³⁶Cl in the s1/2–d3/2 shell model with a surface delta force

³⁶Cl is modelled as three protons and five neutrons outside an inert ²⁸Si core, in the finite basis of the orbits 1s1/2 and 0d3/2 at ε = 0 and 1.3 MeV. They interact only through the surface delta force −4πA δ(Ω₁₂), with all radial integrals set to 1 and A = 0.7 MeV for pairs of isospin 0 and 0.5 MeV for isospin 1. Bound the ground-state energy E, the lowest of 28 levels.

After allowing for any numerical error, bounds are rounded outwards (lower ones down, upper ones up). Gaps come from the printed numbers.

Diagonal elements of the interaction V, in MeV:
s1/2–s1/2, J = 0, 1: −0.50, −0.70
s1/2–d3/2, J = 1, 2: −1.40, −0.84 (T = 0) and 0, −0.40 (T = 1)
d3/2–d3/2, J = 0…3: −1.00, −0.84, −0.20, −0.84
Between J = 0 pairs in s1/2, d3/2, V ≈ [−0.50, −0.71; −0.71, −1.00].

Average over all determinants of protons (s1/2)² (d3/2)¹, neutrons (s1/2)² (d3/2)³. Pair counts times means of the unrounded V, isospin 0 then 1, are 3·(−0.700) + 3·(−0.500) for s1/2–s1/2, 4·(−1.050) + 12·(−0.250) for s1/2–d3/2 and 1.875·(−0.840) + 4.125·(−0.333) for d3/2–d3/2. With Σε = 5.2, this centroid gives E ≤ −8.54.

H is the sum over 28 pairs of V + (ε₁ + ε₂)/7, whose lowest eigenvalues, with their (J, T), are at least −1.858 (1, 0), −1.275 (0, 1), −0.791 (1, 0) and −0.655 (2, 0). So E ≥ 28·(−1.858) ≥ −52.03. By Yang's bound one pair state holds at most 8·6/(2·12) = 2 pairs, so filling the multiplets gives E ≥ 6·(−1.858) + 6·(−1.275) + 6·(−0.791) + 10·(−0.655) ≥ −30.10.

Minimizing ⟨H⟩ over two-body density matrices that obey necessary conditions gives a lower bound. Coupled to good angular momentum, the matrix has 15 entries, with ⟨T²⟩ ≥ 2. D, Q and G require ⟨O†O⟩ ≥ 0 for O = aa, a†a† and a†a, and T1 and T2 require ⟨O†O + OO†⟩ ≥ 0 for a†a†a† and a†a†a, in blocks labelled by the rank and isospin of O. Where a row's optimum clearly violates a block not yet imposed, one is named. The last row gives up isospin averaging, to fix exactly Z = 3 valence protons.
conditions | blocks, largest size | E ≥ | gap | violated eigenvalue | time
D | 6, 3 | −40.93 | 3499% | G(1, 0): −4.2 | 20 ms
DQ | 12, 3 | −14.48 | 560% | G(1, 0): −0.71 | 20 ms
DG | 14, 4 | −11.61 | 241% | Q(1, 0): −0.15 | 30 ms
DQG | 20, 4 | −10.92 | 164% | T2(3/2, 1/2): −0.047 | 30 ms
+T1 | 27, 5 | −10.92 | 164% | T2(3/2, 1/2): −0.024 | 40 ms
+T2 | 36, 17 | −10.86 | 158% | – | 90 ms
+sharp Z | 40, 33 | −9.68 | 27% | – | 0.2 s
From above, Hartree–Fock (80 ms) gives −8.91 and diagonalization (28 states, 7 ms) gives −9.44. So −9.68 ≤ E ≤ −9.44 MeV, with the lower bound from the +sharp Z row, whose own certificate isn't printed. Gaps to that upper bound are shares of 0.90 MeV, the trial state's gain below the centroid.

In the trial state, the DQG certificate's squares make up its gap of 1.48 MeV (G 82%, Q 18%). Of its 8 G blocks, this matters most. Listed, from unrounded values, are the lowest eigenvalue at the DQ optimum, the MeV lost if the block is dropped, its squares' value in the trial state, and the main transitions in its leading square.
block | eigenvalue | loss | value | transitions
(1, 0) | −0.71 | 2.2 | 1.20 | 48% d3/2→s1/2, 46% d3/2→d3/2, 6% s1/2→d3/2

The orbits' occupations (uncertified), and the number of pairs in the fullest J = 0 isotriplet, with I the total spin:
optimum | s1/2 | d3/2 | pairs | ⟨I²⟩
DQ | 3.23 | 4.77 | 4.84 | −21.4
DQG | 3.55 | 4.45 | 2.67 | 0.1
+T1 | 3.47 | 4.53 | 2.49 | 0.1
+T2 | 3.45 | 4.55 | 2.51 | 0.0
Hartree–Fock | 3.81 | 4.19 | 2.73 | 9.3
diagonalization | 3.69 | 4.31 | 2.63 | 6.0

Neighbouring nuclei, with the same H, have these two lower bounds and upper bound:
nucleus | DQG | +T2, proton number fixed exactly | E ≤
³⁴Cl | −8.60 | −7.49 | −6.81
³⁵Cl | −10.12 | −9.32 | −8.88
³⁶Cl | −10.92 | −9.68 | −9.44
Removing a neutron from ³⁶Cl changes E by 0.12 to 0.80 MeV.